Lower bounds from smaller clusters, for charges (+2, −1, +2, −2) of masses (1.5, 1.5, 1, 1) in a plane

Four point charges move in a continuous plane, with H = Σ pᵢ²/2mᵢ + Σᵢ<ⱼ qᵢqⱼ/rᵢⱼ and ħ = 1. Particles 1 to 4 have charges +2, −1, +2, −2 and masses 1.5, 1.5, 1, 1. E is the bottom of the spectrum, at zero total momentum. Labels such as 12 name groups of particles. Bound E by splitting H.

Bounds are rounded outwards (lower ones down, upper ones up), with each ν in the sums over pairs rounded down. Gaps, and percentages of them, come from the printed numbers.

If H is split into pieces, E is at least the sum of their ground energies. An attraction −g/r with kinetic energy νk²/2, where the momentum k is conjugate to the separation, has the ground energy −2g²/ν. An isolated pair has ν = 1/mᵢ + 1/mⱼ:
attracting pairs | g | ν | energy alone
12 | 2 | 4/3 | −6
14 | 4 | 5/3 | −19.2
23 | 2 | 5/3 | −4.8
34 | 4 | 2 | −16

Drop the repulsions (13, 24) and divide each particle's kinetic energy equally among its attractions. Rounded down, the pairs get ν₁₂ = 2/3; ν₁₄ = ν₂₃ = 5/6; ν₃₄ = 1, so E ≥ −2[4/(2/3) + 16/(5/6) + 4/(5/6) + 16/1] = −92.000. Better, particle 1 gives 0.29 to 12 and 0.71 to 14; 2 gives 0.54 to 12 and 0.46 to 23; 3 gives 0.25 to 23 and 0.75 to 34; 4 gives 0.64 to 14 and 0.36 to 34. Then ν₁₂ = 0.5533; ν₁₄ = 1.113; ν₂₃ = 0.5566; ν₃₄ = 1.11, and E ≥ −2[4/0.5533 + 16/1.113 + 4/0.5566 + 16/1.11] ≥ −86.412.

At zero total momentum p₁ can be eliminated, and any combination Σcₙpₙ with cⱼ − cᵢ = 1 (and c₁ = 0) is conjugate to the separation of i and j. A semidefinite program picks
k₁₂ = p₂ + 0.44p₃ + 0.28p₄, ν₁₂ = 0.843
k₁₄ = 0.4p₂ + 0.6p₃ + p₄, ν₁₄ = 1.42
k₂₃ = −0.48p₂ + 0.52p₃ + 0.12p₄, ν₂₃ = 0.912
k₃₄ = −0.17p₂ − 0.68p₃ + 0.32p₄, ν₃₄ = 1.601
To three decimals, Σνk² is 1.327p₂² + 1.661p₃² + 1.663p₄² + 1.338p₂·p₃ + 1.329p₂·p₄ + 1.329p₃·p₄, and twice the kinetic energy is 1.333p₂² + 1.667p₃² + 1.667p₄² + 1.333p₂·p₃ + 1.333p₂·p₄ + 1.333p₃·p₄. Unrounded, the latter minus the former is positive semidefinite. So E ≥ −2[4/0.843 + 16/1.42 + 4/0.912 + 16/1.601] ≥ −60.785.

A triple can also keep part of a repulsion. Each takes a positive part of the kinetic form, which fixes its three ν (rounded here, with their shares of the isolated values; the rest of each is spent in triples that lack that pair). Its energy is at least inf (hφ)/φ for its Hamiltonian h and any φ > 0 (Barta). Here log φ is a polynomial of 255 terms in compactified distances, and Bernstein expansions verify the infimum. With optimized shares:
124: potential −1.48/r₁₂ − 1.08/r₁₄ + 1.28/r₂₄, with ν₁₂ = 0.8086 (61%), ν₁₄ = 0.4675 (28%), ν₂₄ = 0.2043 (12%). Its pair 12 alone would have −5.418, and the triple is above −6.3851, by a smaller φ of 107 terms.
123: potential −0.52/r₁₂ − 0.82/r₂₃ + 0.52/r₁₃, with ν₁₂ = 0.3442 (26%), ν₂₃ = 0.5662 (34%), ν₁₃ = 0.0804 (4.8%). Its pair 23 alone would have −2.375, and the triple is above −2.9920, by a smaller φ of 71 terms.
234: potential −1.18/r₂₃ − 0.64/r₃₄ + 0.72/r₂₄, with ν₂₃ = 0.7987 (48%), ν₃₄ = 0.3942 (20%), ν₂₄ = 0.1302 (7.8%). Its pair 23 alone would have −3.487, and the triple is above −3.9233.
134: potential −2.92/r₁₄ − 3.36/r₃₄ + 3.48/r₁₃, with ν₁₄ = 1.181 (71%), ν₃₄ = 1.541 (77%), ν₁₃ = 0.592 (36%). Its pair 34 alone would have −14.65, and the triple is above −16.1484.
So E ≥ −6.3851 − 2.9920 − 3.9233 − 16.1484 ≥ −29.449.

From above, 200 correlated Gaussians give E ≤ −25.807, in ball arithmetic. Relative to that energy:
pieces | E ≥ | gap | seconds
pairs, equal shares | −92.000 | 256% | –
pairs, tuned shares | −86.412 | 235% | –
pairs, mixed momenta | −60.785 | 136% | 0.04
triples | −29.449 | 14% | 330
Thus −29.449 ≤ E ≤ −25.807, from the row for triples. Triples close 90% of the gap that pairs leave.

The rest is uncertified. The triples' own trial energies add up to −28.720, so up to about 20% of their gap comes from bounding them, and the rest from the splitting. With the repulsions dropped, the best triples would give about −58.5. In the Gaussian state the repulsion is 11.9 (13) and 6.40 (24), or 52% of the pairs' gap of 34.978. Each triple's mean in that state exceeds its bound. The last column is the loss, relative to |E|, of the best splitting without that triple and its copies.
triple | mean | excess, over all copies | loss without it
124 | −5.2727 | 1.1124 | 6.7%
123 | −2.2906 | 0.7014 | 0.96%
234 | −3.0774 | 0.8459 | 2.4%
134 | −15.1668 | 0.9816 | 48%

The relaxations' optimal ⟨1/r⟩, beside the Gaussian state's:
pairs | coupling | pairs' optimum | triples' optimum | Gaussians
12 | −2 | 9.49 | 5.3 | 4.33
13 | +4 | dropped | 2.7 | 2.97
14 | −4 | 11.3 | 7.4 | 7.84
23 | −2 | 8.77 | 5.1 | 4.33
24 | +2 | dropped | 2.8 | 3.20
34 | −4 | 9.99 | 5.8 | 5.30